Using the spin of an open shell in a 2-RDM bound: 4 electrons in 6 orbitals of BAs at 2.60 Å

BAs, with its nuclei 2.60 Å apart along z. We keep 4 electrons in 6 atom-centred combinations of ROHF/def2-SVP orbitals of the triplet, and freeze the other 34. They are 1 = s(B), 2 = py(As), 3 = p(B→As), 4 = p(As→B), 5 = py(B), 6 = px(B).

H = Σ h_pq E_pq + ½ Σ (pq|rs)(E_pq E_rs − δ_qr E_ps), where E_pq = a_p†a_q + b_p†b_q, and a and b annihilate up and down electrons. Our bounds are for this finite model, defined by these rounded integrals, with h_pq = h_qp, (pq|rs) = (qp|rs) = (rs|pq) and all others zero. All energies are in millihartree.
h11 = −1538, h22 = −960, h33 = −1293, h44 = −1012, h55 = −1299, h66 = −1269, h13 = −17, h14 = −120, h25 = −24, h34 = −78
(11|11) = 495, (11|22) = 203, (11|33) = 458, (11|44) = 230, (11|55) = 466, (11|66) = 444, (22|22) = 389, (22|33) = 188, (22|44) = 353, (22|55) = 187, (22|66) = 200, (33|33) = 492, (33|44) = 211, (33|55) = 435, (33|66) = 415, (44|44) = 409, (44|55) = 206, (44|66) = 219, (55|55) = 484, (55|66) = 414, (66|66) = 440
(12|12) = 1, (13|13) = 88, (14|14) = 4, (15|15) = 97, (16|16) = 88, (23|23) = 3, (24|24) = 24, (25|25) = 1, (26|26) = 2, (34|34) = 4, (35|35) = 26, (36|36) = 25, (45|45) = 1, (46|46) = 2, (56|56) = 23
(11|13) = 41, (11|14) = 12, (11|25) = −4, (22|13) = 34, (22|14) = −10, (22|25) = −2, (22|34) = 4, (33|13) = −12, (33|14) = 13, (33|25) = −6, (33|34) = −7, (44|13) = 46, (44|14) = −10, (44|34) = 7, (55|13) = 8, (55|14) = 11, (55|25) = −6, (55|34) = −4, (66|13) = 8, (66|14) = 8, (66|25) = −5, (66|34) = −4
(12|15) = −1, (12|23) = 1, (12|24) = −1, (12|35) = 2, (13|14) = 1, (13|25) = 4, (13|34) = 10, (14|25) = 1, (14|34) = 2, (15|23) = 3, (15|24) = 7, (15|35) = −9, (15|45) = 3, (16|36) = −10, (16|46) = 1, (23|35) = −1, (24|35) = 2, (24|45) = 2, (25|34) = 1, (26|56) = −1, (36|46) = −1

How cheaply can we narrow the window on the energy E of the lowest triplet, and how much comes from its spin alone? The variational 2-RDM (two-electron reduced density matrix) lower bound, or bootstrap, is a semidefinite program. Its unknowns are the one- and two-body moments (expectation values), and it minimizes ⟨H⟩ under conditions that the true state meets. The moments that it finds, the minimizer, need not be those of any state. They can be taken real, and averaged over spin rotations and the changes of orbitals' signs that leave H unchanged. For an open shell, averaging over rotations makes the program smaller but the bound weaker. We start with the sum rules ⟨N⟩ = 4, ⟨E_pq N⟩ = 4⟨E_pq⟩ and ⟨S²⟩ = 2, and with ⟨O†O⟩ ≥ 0 for every O that removes two electrons (the P condition), adds two (Q) or moves one (G). Our plan from the start is to take the state with Sz = S in place of the average over rotations. In the first step we compare that with some cheap conditions, and then we set a target for the gap. At each later step we try further conditions, going on to larger ones, up to a limit, if none gains much. We shortlist them by their results, and from that list keep the cheapest that meets the target, or else the cheapest that gains at least half as much as the best.

For orbital 1, say, α1 = a1†a1, β1 = b1†b1, α1′ = 1 − α1, n1 = E11, m1 = 2 − n1, q1 = n1 − 1, S1 is its spin, and s1 and d1 project on single and double occupation. A configuration lists the number of electrons in each orbital. The upper bound comes from a trial state, here the lowest triplet eigenvector, at −3614.98. Its main configurations, with their weights rounded down, are 211000 38.0%, 210100 25.2%, 111100 14.9%, 200110 8.1%, 101110 3.4%, 201010 1.8%. Numbers are computed in floating point unless they are called proved. Proved bounds are rounded outwards. Unproved energies and gains can be off by 1 in their last digit, as we round them so that they add up. Working uses the printed numbers, an expectation value given without working uses the unrounded moments, and a 0 may be a small number rounded.

Step 1. P, Q and G give −3636.48, which leaves a gap of 21.50. We show a few of the moments, rounded, in units of 10⁻³. We mostly pick ones that differ a lot from the trial state's, or that a test below depends on.
moment | meaning | trial state | minimizer
d6 | px(B) doubly occupied | 19 | 31
q2 | excess electrons in py(As) | −160 | −226
s2 | py(As) singly occupied | 840 | 773
S2·S6 | spin correlation of py(As) and px(B) | 0 | 12
S3·S6 | spin correlation of p(B→As) and px(B) | 0 | 9
E31² | a pair from s(B) to p(B→As) | −54 | −140
E51² | a pair from s(B) to py(B) | −223 | −286
Against the trial state, the minimizer changes the terms of H that move no electrons by −7.9. Among the others, it saves most on moving a pair from s(B) to p(B→As) (−7.5), then a pair from s(B) to py(B) (−6.2), then a pair from s(B) to px(B) (−5.8).

In this step we search separately for inequalities that involve the total spin, and reserve up to two numbered tests for them, even if other kinds of test promise more. To find the other numbered tests, we scan thousands of simple inequalities at the minimizer, and pick a few that it breaks, favouring short ones with a large estimated gain.

(1) While px(B) holds one electron, the other orbitals have spin ½ or 3/2, to make 1 in all. Then S6·S = ½(S² + S6² − (S − S6)²) is 1 or −½. So S6·S ≤ s6.
⟨S6·S⟩ = ⟨¾ s6 + S1·S6 + S2·S6 + S3·S6 + S4·S6 + S5·S6⟩ = ¾(5) + 2 + 12 + 9 + 6 + 5 ≈ 38
⟨s6 − S6·S⟩ = 5 − 38 = −33, which is impossible. The trial state gives 0.

(2) An odd number of electrons in py(As) leaves a net spin. With Y = q2 and T = S2 − 2 S6, Y + 2Tz is odd, so its square is at least 1, and averaging over rotations gives 3Y² + 4T² ≥ 3.
⟨Y²⟩ = ⟨1 − s2⟩ = 1000 − 773 = 227
⟨T²⟩ = ⟨¾ s2 + 3 s6 − 4 S2·S6⟩ = ¾(773) + 3(5) − 4(12) ≈ 547
⟨3Y² + 4T² − 3⟩ = 3(227) + 4(547) − 3000 = −131, which is impossible. The trial state gives 0.

(3) The spin of p(B→As) can couple to px(B) only while that holds one electron, and S3·S6 is −¾ in a singlet and ¼ in a triplet. So S3·S6 ≤ ¼ s6.
⟨¼ s6 − S3·S6⟩ = ¼(5) − 9 = −7.75, which is impossible. The trial state gives 0.

Erdahl's T1 condition is ⟨O†O + OO†⟩ ≥ 0 for any sum O of products of three annihilators. The three-body terms cancel. T2 is like T1, but for products of a creator followed by two annihilators. Braces limit O to some orbitals. Three sets in braces give the orbitals for each of O's three factors. We can ask that a few orbitals have a positive reduced density matrix, with only the electron numbers and spins that the other orbitals can complete. Its higher moments are new unknowns, shared with any other condition on those orbitals.
A condition's cost is its number of Lagrange multipliers: one for an equation or inequality, and r(r + 1)/2 for each spin block with r rows, which makes 2034 for P, Q and G. Its least eigenvalue is that of its matrix at the current minimizer, in the moments' units, with a row for each distinct product of operators. Its gain is the rise in the bound when we add it and solve again. A density matrix has a row for each allowed state. Higher moments are chosen to make the least eigenvalue as large as possible, even where kept conditions share them.
Instead of averaging over rotations, we can take the member |ψ⟩ of the multiplet with Sz = S. Its up and down moments are then separate unknowns, the sum rules say that N↑ − 3, N↓ − 1 and S₊ = Σ a_p†b_p annihilate it, and each block has one change in Sz instead of one spin.
To search for good orbitals for a type of condition, we estimate the gains of many choices, solve with up to three of the most promising, and list the best. Other candidates may just take the orbitals of a numbered test. In all we solve with 14 conditions, and list 9.
condition | cost | least eigenvalue | gain
(1) alone | 1 | – | 0.87
(2) alone | 1 | – | 0.13
(3) alone | 1 | – | 0.37
density matrix of {3,6} | 14 | −3.9 | 0.37
(2) for every choice of orbitals | 30 | – | 0.16
T2 on {1,3,4} | 423 | −41 | 3.64
T1 on {1,3,4,5,6} | 875 | −17 | 1.85
T2 on {1,3,4}†{1,3,4,5}{1,3,4,5} | 1347 | −42 | 5.01
P, Q and G for Sz = S | 5772 | – | 18.66
Taking Sz = S gains most in this table, but we put a low cap on the others' cost. Adding all of T1 instead would gain 3.84 at a cost of 2695. As planned, we take Sz = S from now on, and the gap falls to 2.84. We set a target of 0.7.

Step 2. The unit is now 10⁻⁴.
moment | meaning | trial state | minimizer
s4 | p(As→B) singly occupied | 5391 | 5672
α2 − β2 | spin density of py(As) | 8395 | 8230
α5 − β5 | spin density of py(B) | 1599 | 1792
S1·S4 | spin correlation of s(B) and p(As→B) | −1289 | −1452
E31² | a pair from s(B) to p(B→As) | −542 | −660

The negative eigenvalues of the whole T1 matrix, over spin orbitals, add up to −602 in those units, with most weight on products of the orbitals 244 (23%), 134 (10%), 135 (9%) and 136 (7%). Those of T2 add up to −2904, led by 3†24 (6%), 1†24 (4%), 4†35 (4%) and 5†44 (3%).

(4) This tests the amplitude for moving two electrons from py(As) and p(As→B) to s(B) and py(B) with the T1 operators u = a2a4b4, v = b1a4a5 and w = a1b4a5, writing (u,v) for ⟨u†v + vu†⟩.
(u,u) = ⟨α2α4β4 + α2′α4′β4′⟩ = ⟨1 − α2 − α4 − β4 + α2α4 + α2β4 + α4β4⟩ = 10000 − 8232 − 5150 − 1184 + 3731 + 677 + 331 = 173
(v,v) = ⟨β1α4α5 + β1′α4′α5′⟩ = ⟨β1′ − β1′α4 − β1′α5 + α4α5⟩ = 1701 − 616 − 762 + 1535 = 1858
(w,w) = ⟨α1β4α5 + α1′β4′α5′⟩ = ⟨α1′ − α1′β4 − α1′α5 + β4α5⟩ = 1664 − 121 − 558 + 495 = 1480
(u,v) = ⟨−a5†b1†b4a2⟩ = −707
(u,w) = ⟨−a1†a5†a4a2⟩ = 525
(v,w) = ⟨−a1†b4†b1a4⟩ = −962
For O = 6u + 2v − w, (O,O) = 36(173) + 4(1858) + 1480 + 24(−707) − 12(525) − 4(−962) = −4280, which is impossible. The trial state gives 1016. Mixing in 4280/5296 ≈ 81% of the trial state would repair it, so alone it can close at most that much of the gap.

(5) X = α3 + α4 + β6 − α1′ takes integer values, so X(X − 1) ≥ 0.
⟨½X(X − 1)⟩ = ⟨α1′ − α1′α3 − α1′α4 − α1′β6 + α3α4 + α3β6 + α4β6⟩ = 1664 − 1445 − 1513 − 174 + 1266 + 78 + 97 = −27, which is impossible. The trial state gives 3.

T2′ extends T2 by letting each of its two squares add its own single annihilators, on any of the same orbitals, to O. Spin-resolved P, Q and G count only the part of O|ψ⟩ whose spin equals its Sz = M ≥ 0. With O′ = [S₊, O] and O″ = [S₊, O′], its squared norm is ⟨O†O⟩ − ⟨O′†O′⟩/(2M + 2) + ⟨O″†O″⟩/(2(2M + 2)(2M + 3)).
We solve with 15 conditions, and list 11.
condition | cost | least eigenvalue | gain
(5) alone | 1 | – | 0.05
(4) alone | 1 | – | 0.89
(4) with any coefficients | 6 | −108 | 0.91
T2 on {2,6} | 116 | −10 | 0.00
density matrix of {1,3,4} | 116 | – | 0.33
T1 on {2}{1,4}{1,3,4} | 144 | −130 | 1.35
T2′ on {2,6} | 216 | −10 | 0.00
T1 on {1,2,4,5} | 620 | −141 | 1.39
spin-resolved Q | 906 | 0 | 0.00
spin-resolved P | 906 | −80 | 0.23
spin-resolved G | 3960 | −34 | 0.59
We keep (4) alone, and the gap falls to 1.95.

Step 3.
moment | meaning | trial state | minimizer
n5 | electrons in py(B) | 2021 | 2205
s2 | py(As) singly occupied | 8396 | 8262
α2 − β2 | spin density of py(As) | 8395 | 8184
α5 − β5 | spin density of py(B) | 1599 | 1780
E31² | a pair from s(B) to p(B→As) | −542 | −626

The negative eigenvalues of T1 add up to −475, led by 244 (12%), 134 (10%), 136 (8%) and 256 (6%). Those of T2 add up to −2672, led by 3†24 (3%), 1†24 (3%), 6†36 (2%) and 3†34 (2%).

(6) X = α2 + α5 + α6 − 1 takes integer values, so X(X − 1) ≥ 0.
⟨½X(X − 1)⟩ = ⟨1 − α2 − α5 − α6 + α2α5 + α2α6 + α5α6⟩ = 10000 − 8224 − 1993 − 248 + 224 + 150 + 72 = −19, which is impossible. The trial state gives 3.

The Brillouin conditions are ⟨[H, E_pq]⟩ = 0, which holds in any eigenstate.
We solve with 17 conditions, and list 12.
condition | cost | least eigenvalue | gain
(6) alone | 1 | – | 0.02
Brillouin conditions | 15 | – | 0.00
(6) for every choice of orbitals | 20 | – | 0.02
density matrix of {1,3,4} | 116 | – | 0.25
T1 on {1,4}{1,4}{2,5} | 116 | −52 | 0.49
T2 on {2,6} | 116 | −13 | 0.00
T2′ on {2,6} | 216 | −13 | 0.00
T1 on {1,2,4,5} | 620 | −53 | 0.50
T2 on {1,3,4}†{2}{1,3,4} | 846 | −51 | 0.26
spin-resolved Q | 906 | 0 | 0.00
spin-resolved P | 906 | −62 | 0.15
spin-resolved G | 3960 | −32 | 0.34
We keep T1 on {1,4}{1,4}{2,5}, and the gap falls to 1.46.

Step 4.
moment | meaning | trial state | minimizer
m1 | holes in s(B) | 3176 | 3328
α2 − β2 | spin density of py(As) | 8395 | 8197
α5 − β5 | spin density of py(B) | 1599 | 1720
S2·S6 | spin correlation of py(As) and px(B) | 0 | −18
E31² | a pair from s(B) to p(B→As) | −542 | −613
Against the trial state, the minimizer changes the terms of H that move no electrons by −2.43. Among the others, it saves most on moving a pair from s(B) to p(B→As) (−0.63).

The negative eigenvalues of T1 add up to −429, led by 134 (12%), 136 (8%), 234 (7%) and 256 (6%). Those of T2 add up to −2766, led by 3†24 (3%), 1†14 (2%), 6†36 (2%) and 3†34 (2%).

(7) X = α2 + α6 − β6 takes integer values, so X(X − 1) ≥ 0.
⟨½X(X − 1)⟩ = ⟨β6 + α2α6 − α2β6 − α6β6⟩ = 188 + 131 − 156 − 187 = −24, which is impossible. The trial state gives 0.

We solve with 16 conditions, and list 11.
condition | cost | least eigenvalue | gain
Brillouin conditions | 15 | – | 0.00
(7) for every choice of orbitals | 30 | – | 0.02
T1 on {1,3,4} | 92 | −20 | 0.06
density matrix of {1,3,4} | 116 | – | 0.28
T2 on {2,6} | 116 | −24 | 0.02
T2′ on {2,6} | 216 | −24 | 0.02
T1 on {1,2,4,5} | 620 | −8.5 | 0.01
spin-resolved P | 906 | −51 | 0.13
spin-resolved Q | 906 | 0 | 0.00
T1 on {1,4}{1,3,4}{2,3,4,5} | 1048 | −44 | 0.53
spin-resolved G | 3960 | −34 | 0.34
The last addition has cut the gain of T1 on {1,2,4,5} from 0.50 to 0.01. We keep the density matrix of {1,3,4}, and the gap falls to 1.18.

Step 5.
moment | meaning | trial state | minimizer
q2q4 | excess electrons in py(As) times excess electrons in p(As→B) | −12 | −80
α2 − β2 | spin density of py(As) | 8395 | 8184
α5 − β5 | spin density of py(B) | 1599 | 1710
S2·S5 | spin correlation of py(As) and py(B) | 0 | −34
E31² | a pair from s(B) to p(B→As) | −542 | −578

The negative eigenvalues of T1 add up to −294, led by 135 (12%), 234 (9%), 134 (7%) and 345 (6%). Those of T2 add up to −1773, led by 3†24 (4%), 2†13 (3%), 4†15 (3%) and 5†25 (2%).

(8) This tests the amplitude for moving an electron from s(B) to p(B→As) with the T1 operators u = b2a3a4, v = a1b2a4 and w = a1b2a3.
(u,u) = ⟨β2α3α4 + β2′α3′α4′⟩ = ⟨1 − β2 − α3 − α4 + β2α3 + β2α4 + α3α4⟩ = 18
(v,v) = ⟨α1β2α4 + α1′β2′α4′⟩ = ⟨α1′ − α1′β2 − α1′α4 + β2α4⟩ = 174
(w,w) = ⟨α1β2α3 + α1′β2′α3′⟩ = ⟨α1′ − α1′β2 − α1′α3 + β2α3⟩ = 227
(u,v) = ⟨a3†a1 − a3†a1β2 − a3†a1α4⟩ = 75
(u,w) = ⟨−a4†a1 + a4†a1β2 + a4†a1α3⟩ = −44
(v,w) = ⟨−a4†a3α1′ + a4†a3β2⟩ = −160
For O = 5u − 3v − w, (O,O) = 25(18) + 9(174) + 227 − 30(75) − 10(−44) + 6(−160) = −527, which is impossible. The trial state gives 64.

We solve with 17 conditions, and list 12.
condition | cost | least eigenvalue | gain
(8) alone | 1 | – | 0.04
(8) with any coefficients | 6 | −16 | 0.04
Brillouin conditions | 15 | – | 0.00
density matrix of {2,5,6} | 116 | – | 0.07
T2 on {2,6} | 116 | −16 | 0.01
T1 on {1,2,3,4} | 620 | −20 | 0.09
T1 on {2,5}{1,3,4}{1,3,4} | 642 | −55 | 0.47
T2 on {2,5}†{1,3,4}{1,3,4} | 642 | −35 | 0.06
spin-resolved P | 906 | −32 | 0.02
spin-resolved Q | 906 | 0 | 0.00
T1 on {1,4}{1,3,4}{2,3,4,5} | 1048 | −51 | 0.43
spin-resolved G | 3960 | −17 | 0.23
We keep T1 on {2,5}{1,3,4}{1,3,4}, and the gap falls to 0.71.

Step 6.
moment | meaning | trial state | minimizer
q3n5 | excess electrons in p(B→As) times electrons in py(B) | −1191 | −1275
α2 − β2 | spin density of py(As) | 8395 | 8252
α5 − β5 | spin density of py(B) | 1599 | 1678
S2·S5 | spin correlation of py(As) and py(B) | 0 | −29
E31² | a pair from s(B) to p(B→As) | −542 | −564

The negative eigenvalues of T1 add up to −213, led by 136 (13%), 146 (11%), 134 (11%) and 256 (10%). Those of T2 add up to −1424, led by 6†46 (3%), 6†36 (3%), 1†25 (2%) and 6†26 (2%).

(9) This tests the amplitude for moving an electron from p(B→As) to p(As→B) with the T1 operators u = a2a3a5, v = a1a3a4 and w = a2a4a5.
(u,u) = ⟨α2α3α5 + α2′α3′α5′⟩ = ⟨1 − α2 − α3 − α5 + α2α3 + α2α5 + α3α5⟩ = 102
(v,v) = ⟨α1α3α4 + α1′α3′α4′⟩ = ⟨α1′ − α1′α3 − α1′α4 + α3α4⟩ = 0
(w,w) = ⟨α2α4α5 + α2′α4′α5′⟩ = ⟨1 − α2 − α4 − α5 + α2α4 + α2α5 + α4α5⟩ = 111
(u,v) = ⟨a2†a5†a4a1⟩ = 44
(u,w) = ⟨−a4†a3 + a4†a3α2 + a4†a3α5⟩ = 129
(v,w) = ⟨−a2†a5†a3a1⟩ = 38
For O = 3u − 2v − 2w, (O,O) = 9(102) + 4(0) + 4(111) − 12(44) − 12(129) + 8(38) = −410, which is impossible. The trial state gives 64.

We solve with 16 conditions, and list 11.
condition | cost | least eigenvalue | gain
(9) with any coefficients | 6 | −25 | 0.04
density matrix of {3,4,6} | 116 | – | 0.07
T1 on {6}{1,3,4}{1,3,4} | 168 | −23 | 0.05
T2 on {6}†{6}{2,3,4,5} | 176 | −36 | 0.07
T2′ on {2,6} | 216 | −2.0 | 0.00
T1 on {1,2}{3,4}{4,5} | 462 | −25 | 0.04
T1 on {1,3,4,6} | 620 | −23 | 0.05
spin-resolved Q | 906 | 0 | 0.00
spin-resolved P | 906 | −13 | 0.01
T1 on {1,4}{1,3,4}{2,3,4,5} | 1048 | 0 | 0.00
spin-resolved G | 3960 | −5.0 | 0.15
We keep (9) with any coefficients, and the gap falls to 0.67.

That meets the target. All three spin-resolved conditions, in place of our additions, would leave 2.15. Leaving out each addition in turn would lose 0.00, 0.00, 0.20, 0.49 and 0.04. So T1 on {1,4}{1,4}{2,5}, the costliest that the target can spare, could now be dropped, which would save 116 and leave a gap of 0.67. For comparison, P, Q and G for Sz = S would leave 0.69 with all of T1 at a cost of 8610, or 0.01 with all of T2′ at a cost of 109632.

For the conditions that we kept, the Lagrange multipliers write H as a constant plus terms with nonnegative expectation values (a sum-of-squares certificate, too long to print). Rounding them and the trial state, checking in exact arithmetic and rounding the result outwards proves −3615.65 ≤ E ≤ −3614.97.
Evaluating the certificate in the trial state shows where the remaining gap is, rounded so as to add up: 0.11 in P, 0.44 in G, 0.04 in the density matrix of {1,3,4}, 0.07 in T1 on {2,5}{1,3,4}{1,3,4} and 0.01 in (9) with any coefficients. The other conditions have under 0.01 each.